Weighted cluster bounds for the Hubbard model with correlated hopping on the diamond lattice at n = 1/4

Spin-½ electrons move on an infinite three-dimensional lattice with sites A and B in each cell. Each cell's bonds, with the far end's cell offset in brackets, are A–B, B–A(1,0,0), B–A(0,1,0), B–A(0,0,1). Each site has four bonds.

  H = Σ_bonds [−t T_ij + κ(X_ij + X_ji)] + Σ_sites U d_i,

with T_ij = Σ_σ (c†_iσ c_jσ + h.c.), n_i = n_i↑ + n_i↓, d_i = n_i↑ n_i↓ and X_ij = Σ_σ (c†_iσ c_jσ + h.c.) n_i,−σ. Here t = 1, κ = 0.6 and U = 4. There are n = 1/4 electrons per site, or 1/2 per cell, and e is the ground-state energy per site. How well do clusters of 2 to 8 sites bound e from below?

Bounds are rounded outwards (lower ones down, upper ones up), and levels are rounded down unless marked “about”; a tiny safety margin can shift even round values. Unless stated otherwise, gaps and percentages come from the printed numbers.

Single bonds. Sharing each site's terms equally among its bonds writes H as a sum of two-site operators h.
  4 per cell: h = −T_12 + 0.6(X_12 + X_21) + (d_1 + d_2). Its covalent and even ionic singlets form [[0, −0.8], [−0.8, 1]]. With N = 0 to 4 electrons the lowest levels are 0, −1, 0.5 − 0.1√89 ≥ −0.4434, 0.8 and 2.
A bond holds N = 1/2 on average, and the cheapest mixture has N = 0 and 1, with weights 1/2 and 1/2, so e ≥ 2 × [1/2 × (0) + 1/2 × (−1)] = −1.0000.

Upper bounds come from trial states. Uncorrelated sites, filled at random so as to minimize just the on-site terms, have energy 0. A Hartree–Fock state (local spins up to 0.12, a net spin of 0.12 per site) gives e ≤ −0.6261. Separate rods holding 3/4 of the bonds, in matrix-product states of bond dimension 50, give e ≤ −0.5653. A gap is the distance from a lower bound to −0.6261, relative to the energy 0.6261 gained over the uncorrelated sites.

Anderson's clusters. Averaging a ground state over the lattice's symmetries keeps its energy and gives equivalent terms equal means. All sites are equivalent. So if a cluster operator h has the same total coefficient, for each type of term, as one cell of H − μ Σ n_i, then 2e − 0.5μ = ⟨h⟩, which is at least the lowest level λ of h over all sectors of particle number and Sᶻ. Each bound has its own best μ, and a cluster's means refer to a mixture of the lowest states of h with the right density. The table gives the lower bound on e when each total is shared equally, and when the shares are optimized. Sites are named by position, so B100 is site B of cell (1,0,0).
row | sites | shape | bonds | largest sector | equal weights | optimized | gap | seconds
(a) | A000 B000 A001 | path | 2 | 9 | −1.0607 | −1.0001 | 60% | <0.1
(b) | A000 B000 A001 A010 | star | 3 | 36 | −1.1548 | −1.0001 | 60% | <0.1
(c) | A000 B000 A001 A010 A100 | star | 4 | 100 | −1.0807 | −0.9244 | 48% | 0.1
(d) | B000 A001 B001 A010 B010 A011 | 6-ring | 6 | 400 | −0.9175 | −0.9175 | 47% | 0.1
(e) | A000 B000 A001 B001 A010 A100 | tree | 5 | 400 | −1.0324 | −0.9028 | 44% | 0.6
(f) | A001 B001 B010 A011 B100 A101 A110 | 6-ring, one dangling site | 7 | 1225 | −0.9459 | −0.9091 | 45% | 1
(g) | A001 B001 A002 B010 A011 B011 A101 | tree | 6 | 1225 | −1.0429 | −0.8922 | 43% | 3
(h) | B000 A001 B001 A010 B010 B100 A101 A110 | 8-ring | 8 | 4900 | −0.9283 | −0.9283 | 48% | 2
(i) | A011 B011 A012 A021 B101 B110 A111 B111 | tree | 7 | 4900 | −1.0705 | −0.8864 | 42% | 5
With equal weights (b), (c), (f), (g), (h) and (i) each lose to some smaller cluster. Optimized, (e) with 6 sites beats every equal-weight row. At equal size, optimized (e) beats (d), (g) beats (f) and (i) beats (h) despite having fewer bonds.

Number the sites as listed, from 1. Row (c) has bonds 12 23 24 25. Its optimized weights, at μ = −2.4, round to
  h = −4(T_12 + T_23 + T_24 + T_25)/4 + 2.06(X_12 + X_32 + X_42 + X_52)/4 + 2.74(X_21 + X_23 + X_24 + X_25)/4 + 6.35(d_1 + d_3 + d_4 + d_5)/4 + 1.65 d_2 + 1.85(n_1 + n_3 + n_4 + n_5)/4 + 2.95 n_2.
With 0, 1, 2, … electrons the lowest levels are about 0.00, −0.649, −0.648, 0.002, 0.65, 2.58, 4.72, 6.88, 9.03, 12.94, 17.60. The proved minimum gives e ≥ [−0.6490 − 2.4 × 0.5]/2 = −0.9245. A separate certificate, not shown, has less rounded coefficients, and its own minimum over all particle numbers gives −0.9244.

Row (e) has bonds 12 23 25 26 34. Its optimized weights, at μ = −2.68, round to
  h = −1.84(T_12 + T_25 + T_26)/3 − 1.41 T_23 − 0.75 T_34 + 1.6(X_12 + X_52 + X_62)/3 + 4.31(X_21 + X_25 + X_26)/3 − 2.78 X_23 + 2.27 X_32 − X_34 + 0.4 X_43 − 1.3(d_1 + d_5 + d_6)/3 + 6.32 d_2 + 2.21 d_3 + 0.77 d_4 + 0.83(n_1 + n_5 + n_6)/3 + 2.33 n_2 + 1.65 n_3 + 0.55 n_4.
The levels are about 0.00, −0.465, −0.467, −0.464, −0.40, −0.35, −0.27, −0.19, 0.005, 0.67, 2.02, 8.88, 18.72. The proved minimum gives e ≥ [−0.4673 − 2.68 × 0.5]/2 ≥ −0.9037. A separate certificate with less rounded coefficients gives −0.9028.

Row (i) has bonds 12 23 24 27 57 67 78. In its certificate, at μ = −2.92, h is the sum over rows of the coefficient times the average of the operators.
operators | equal share | mean at equal shares (uncertified) | optimized coefficient, rounded
T_ij, total −4:
  T_12, T_23, T_24, T_57, T_67, T_78 | 6/7 | 0.57 | −2.24
  T_27 | 1/7 | 0.64 | −1.76
d_i, total 8:
  d_1, d_3, d_4, d_5, d_6, d_8 | 3/4 | 0.0002 | −2.49
  d_2, d_7 | 1/4 | 0.01 | 10.49
X_ij, total 4.8:
  X_12, X_32, X_42, X_57, X_67, X_87 | 3/7 | 0.004 | 1.97
  X_21, X_23, X_24, X_75, X_76, X_78 | 3/7 | 0.03 | 5.82
  X_27, X_72 | 1/7 | 0.11 | −2.99
n_i, total 5.84:
  n_1, n_3, n_4, n_5, n_6, n_8 | 3/4 | 0.16 | 1.43
  n_2, n_7 | 1/4 | 0.51 | 4.41
The levels are about 0.00, −0.313, −0.327, −0.321, −0.302, −0.298, −0.27, −0.26, −0.22, −0.22, −0.17, −0.18, −0.12, −0.13, 0.04, 7.28, 19.68. The proved minimum gives e ≥ [−0.3273 − 2.92 × 0.5]/2 ≥ −0.8937. A separate certificate with less rounded coefficients gives −0.8864. Equal weights let ⟨n_2⟩ exceed ⟨n_1⟩ by 0.35, and the optimum brings both to about 0.25.

Reweighting (i) gains 0.1841, or 41% of its gap at equal weights. By the unrounded bounds of separate runs, reweighting only n_i gives 86% of that gain, only X_ij gives 13%, only d_i gives 7% and only T_ij gives 1%. Reweighting all but n_i gives 20%, all but X_ij gives 99%, all but d_i gives over 99% and all but T_ij gives 90%.

The gap 0.2603 of (i) splits among the terms of H by the difference of their uncertified means:
term | coefficient per site | mean in the bound | in the best trial state | part of the gap
T_ij | −2 | 0.462 | 0.313 | 0.298
d_i | 4 | 0.001 | 0.000 | −0.004
X_ij | 2.4 | 0.014 | 0.000 | −0.034

Result: −0.8864 ≤ e ≤ −0.6261, a gap of 42%. The lower bound comes from the separate certificate for row (i).